Enclosing the natural occupation numbers of H₂CCN

H₂CCN is planar (yz), with C–C′–N in that order along the twofold axis z. It has C–H = 1.09 Å, C–C′ = 1.39 Å, C′–N = 1.17 Å and ∠HCC′ = 120°. Ĥ is the Coulomb Hamiltonian of 9 electrons (12 more are frozen) in 9 orbitals: 1b₂² 7a₁² 1b₁² 2b₂² 2b₁¹ of Hartree–Fock (ROHF) in cc-pVDZ, and the lowest 4 of the 6 virtual combinations closest to the STO-3G space. Its rounded integrals define a finite-basis problem, not the continuum one. Energies are in mEh, with totals counted from E(ROHF) = −131.303 Eh. The spin-averaged Fock levels are 1b₂ −653 (50% on C), 7a₁ −565 (88% on N), 1b₁ −499, 2b₂ −464 (52% on N), 2b₁ −172 (86% on C), 3b₂ 284 (46% on C′), 3b₁ 367 (52% on C′), 8a₁ 529 (41% on C) and 9a₁ 620 (43% on C). Percentages are uncertified weights of orbitals on sets of like atoms and, below, of vectors in excitations i → a of the ROHF determinant (only the largest are listed).

ψ is the lowest of 2212 ²B₁ states (in C₂v), and n₁ ≥ … ≥ n₉ are the eigenvalues of its spin-summed one-electron density matrix. Given sharp floors L under its energy and β under the next level, bound them from the energies E and occupations of trial states φ: configuration interaction truncated by excitation rank. Bounds are rounded outwards. Widths are taken from the printed bounds; other table entries, intermediate steps and diagnostics use unrounded values.

As an exception, sums of occupations come from their rounded bounds. The margin (±) from Weyl's inequality is rounded up.

The second ²B₁ level (61% 1b₁ → 2b₁), rounded down, is β = 108. A verified Cholesky factorization of Ĥ − β plus a rank-one term proves that only ψ lies below it (this step needs the whole matrix, and is not timed below). A converged Temple bound gives L ≈ −88.1424. By Eckart, the angle between φ and ψ has sin²θ ≤ (E − L)/(β − L). Half of any orbital's occupation is a probability, sin²α, and no measurement separates two states by more than their angle, so α moves by at most θ. By min–max this holds for each n_k.

CISD lies 4.5812 above L, so θ ≤ arcsin √(4.5812/196.142) ≈ 0.1535. Its n₆ = 0.0519 has α = 0.1619, so ψ's lies between 2 sin²(0.1619 − θ) and 2 sin²(0.1619 + θ), in [0.0001, 0.1924]. Its n₄ = 1.9461 has α = 1.4059, so ψ's lies between 2 sin²(1.4059 − θ) and 2 sin²(1.4059 + θ), in [1.804, 2]. Weyl's inequality with the trace distance gives only n₆ = 0.0519 ± 0.306, which does not even prove it positive. The last column divides by the uncertified true n₆ = 0.0597.
φ | dimension | ms to find φ | E − L | θ ≤ | true θ (uncertified) | n₄ of φ | of ψ | n₆ of φ | of ψ | width/n₆
ROHF | 1 | <0.1 | 88.1 | 0.735 | 0.28 | 2 | [1.101, 2] | 0 | [0, 0.899] | 15
CIS | 13 | 0.2 | 78.0 | 0.683 | 0.26 | 1.9742 | [0.978, 2] | 0.0255 | [0, 1.021] | 17
CISD | 118 | 0.6 | 4.58 | 0.154 | 0.051 | 1.9461 | [1.804, 2] | 0.0519 | [0.0001, 0.1924] | 3.2
CISDT | 538 | 10 | 3.06 | 0.126 | 0.040 | 1.9435 | [1.831, 1.997] | 0.0548 | [0.003, 0.166] | 2.7
CISDTQ | 1294 | 160 | 0.0677 | 0.0186 | 0.0047 | 1.9384 | [1.924, 1.951] | 0.0596 | [0.047, 0.073] | 0.44
CISDTQ5 | 1924 | 520 | 0.0125 | 0.00799 | 0.0019 | 1.9383 | [1.932, 1.944] | 0.0597 | [0.054, 0.066] | 0.20
CISDTQ56 | 2171 | 740 | 0.000145 | 0.000859 | 0.00018 | 1.9382 | [1.9376, 1.9389] | 0.0597 | [0.0591, 0.0603] | 0.020

With CISDTQ56's θ ≤ 0.000859:
occupation | φ's natural orbital | in φ | α | in ψ
n₁ | 94% 1b₂ | 1.99488 | 1.52019 | [1.99470, 1.99506]
n₂ | 100% 7a₁ | 1.99156 | 1.50580 | [1.99133, 1.99179]
n₃ | 94% 2b₂ | 1.94476 | 1.40383 | [1.9441, 1.9454]
n₄ | 100% 1b₁ | 1.93824 | 1.39415 | [1.9376, 1.9389]
n₅ | 99% 2b₁ | 1.00376 | 0.78728 | [1.0020, 1.0055]
n₆ | 100% 3b₁ | 0.05968 | 0.17362 | [0.0591, 0.0603]
n₇ | 100% 3b₂ | 0.05727 | 0.17004 | [0.0566, 0.0579]
n₈ | 87% 8a₁ | 0.00536 | 0.05181 | [0.00518, 0.00555]
n₉ | 87% 9a₁ | 0.00447 | 0.04731 | [0.00431, 0.00464]

The weak occupations, from n₆ on, add up to [0.1251, 0.1284], while 9 less the others gives [0.1233, 0.1303]. Between 0.02 and 1.98, a common rule for choosing active orbitals, lie n₃ to n₇, and provably no others. Lowering L by 0.1 would widen n₆ to [0.045, 0.077], by 1 to [0.020, 0.118] and by 10 to [0, 0.298].